Certifying the spin gap of an acyclic C₉H₁₁ radical in the Hubbard model

The molecule is C₉H₁₁, with the SMILES [CH2]C=CC(C=C)=CC=C. Its nine carbons, numbered in that order, have one π orbital each, and the eight bonds are 1–2–3–4–5–6, 7–8–9 and 4–7. The Hamiltonian is H = −t Σ hᵢⱼ + U Σ nᵢ↑nᵢ↓, where hᵢⱼ = Σσ (c†ᵢσ cⱼσ + h.c.) hops along a bond. Here t = 1 and U = 1, so energies are in units of t.

For nine π electrons in this finite lattice model, E(S) is the lowest energy with total spin S. Which spin lies lowest, and by how much?

Bounds are rounded outwards (lower ones down, upper ones up). Gaps and percentages come from the rounded numbers.

The Hückel levels are ±2.053, ±1.414, ±1.209, ±0.570 and 0, so nine free electrons leave an open shell, with one in the orbital at 0. That level is spanned by |1⟩ − |3⟩ + |7⟩ − |9⟩. Atoms 1, 3, 5, 7 and 9 form one sublattice, against four in the other, so Lieb's theorem gives S = 1/2, but not the size of the gap. The table has the first four of the five possible spins.

S | multiplets | free electrons | E(S) ≤ (numerical eigenvector)
1/2 | 8,820 | −10.49 | −8.497
3/2 | 5,760 | −9.35 | −7.578
5/2 | 1,215 | −6.93 | −5.598
7/2 | 80 | −4.11 | −3.351

The trial states suggest Δ = E(3/2) − E(1/2) ≈ 0.919, but a positive lower bound on Δ needs a lower bound on E(3/2) above −8.497. We minimize ⟨H⟩ over moments for which ⟨A†B⟩ is a positive semidefinite matrix, and verify the dual solution in interval arithmetic. The sector enters as ⟨A†Z⟩ = 0 for Z = Σnᵢ − 9 and the total Sᶻ − S and S⁺, which annihilate a multiplet's top state. Moments are averaged over particle–hole conjugation and the symmetry (1↔9, 2↔8, 3↔7). Rung 0 draws A and B from 1, cᵢσ, nᵢ, nᵢ↑nᵢ↓, cᵢ↑cᵢ↓ and the spins Sᵢ, and each later rung adds a family, all together with adjoints, spin-rotated images and i ↔ j.

rung | added | moments | seconds | E(1/2) ≥ | E(3/2) ≥ | Δ ≥ | Δ ≤
0 | – | 177 and 177 | 0.2 | −10.492 | −9.352 | −0.855 | 2.914
1 | nᵢ↓cᵢ↑ on the 9 atoms | 237 and 237 | 0.2 | −8.629 | −7.685 | 0.812 | 1.051
2 | Sᶻᵢcⱼ↑ + S⁻ᵢcⱼ↓ on the 8 bonds | 419 and 419 | 0.7 | −8.553 | −7.622 | 0.875 | 0.975
3 | Sᶻᵢcₖ↑ + S⁻ᵢcₖ↓ on the 8 pairs i, k two bonds apart | 701 and 701 | 1.8 | −8.527 | −7.616 | 0.881 | 0.949
4 | nᵢcⱼ↑ on the 8 bonds | 1038 and 1038 | 5.0 | −8.521 | −7.598 | 0.899 | 0.943
5 | c†ᵢσ cⱼσ′ and cᵢσ cⱼσ′ on the 8 bonds | 1240 and 1240 | 6.8 | −8.520 | −7.597 | 0.900 | 0.942
6 | c†ⱼ↓cᵢ↑cᵢ↓ on the 8 bonds | 1643 and 1643 | 14 | −8.508 | −7.588 | 0.909 | 0.930

Rung 1 is the first to prove Δ > 0, and the last bracket is 2.3% as wide as the expected gap. For the other spins, rung 0 without the condition on S⁺ gives E(S) ≥ −6.935 for all S ≥ 5/2. So the ground state is a doublet, and these bounds put every other spin at least 0.909 higher. The differences of each rung's two lower bounds, 0.944, 0.931, 0.911, 0.923, 0.923 and 0.920 from rung 1 on, are only estimates. At rung 6, a rotation-invariant mixture with only ⟨S²⟩ ≥ 15/4 has 779 moments and gives E(3/2) ≥ −8.253, a loss of 0.665. Keeping Sᶻ = 3/2 but dropping the condition on S⁺ gives −7.588, with no loss at these digits.

Some uncertified moments at rung 6, beside the symmetry-averaged trial states', are:

moment | S = 1/2, optimum | S = 1/2, trial | S = 3/2, optimum | S = 3/2, trial
⟨Sᶻ₁⟩ | 0.149 | 0.150 | 0.286 | 0.287
⟨Sᶻ₂⟩ | −0.026 | −0.027 | 0.012 | 0.009
⟨Sᶻ₃⟩ | 0.143 | 0.146 | 0.196 | 0.197
⟨Sᶻ₄⟩ | −0.024 | −0.025 | 0.116 | 0.117
⟨Sᶻ₅⟩ | 0.007 | 0.007 | 0.082 | 0.080
⟨Sᶻ₆⟩ | −0.015 | −0.018 | 0.315 | 0.318
⟨h₁₂⟩ | 1.571 | 1.577 | 1.256 | 1.260
⟨h₂₃⟩ | 1.108 | 1.104 | 1.340 | 1.345
⟨h₃₄⟩ | 1.172 | 1.175 | 0.809 | 0.801
⟨h₄₅⟩ | 0.827 | 0.821 | 1.299 | 1.309
⟨h₅₆⟩ | 1.757 | 1.764 | 1.069 | 1.067
electrons per orbital at −1.209 | 1.978 | 1.978 | 1.965 | 1.971
electrons per orbital at −0.570 | 1.951 | 1.959 | 1.020 | 1.012
electrons per orbital at 0.000 | 1.000 | 1.000 | 1.000 | 1.000
electrons per orbital at 0.570 | 0.049 | 0.041 | 0.980 | 0.989
electrons per orbital at 1.209 | 0.022 | 0.022 | 0.035 | 0.029

For other values of U the first rungs give these lower bounds on Δ.

U | E(1/2) ≤ | E(3/2) ≤ | difference | rung 1 | rung 2 | rung 3 | rung 4 | rung 5 | rung 6
2 | −6.890 | −6.138 | 0.752 | 0.456 | 0.634 | 0.651 | 0.689 | 0.691 | 0.716
4 | −4.705 | −4.183 | 0.522 | −0.006 | 0.328 | 0.372 | 0.407 | 0.411 | 0.442
8 | −2.692 | −2.391 | 0.301 | −0.189 | 0.119 | 0.198 | 0.213 | 0.216 | 0.234
16 | −1.403 | −1.246 | 0.157 | −0.139 | 0.040 | 0.108 | 0.111 | 0.114 | 0.119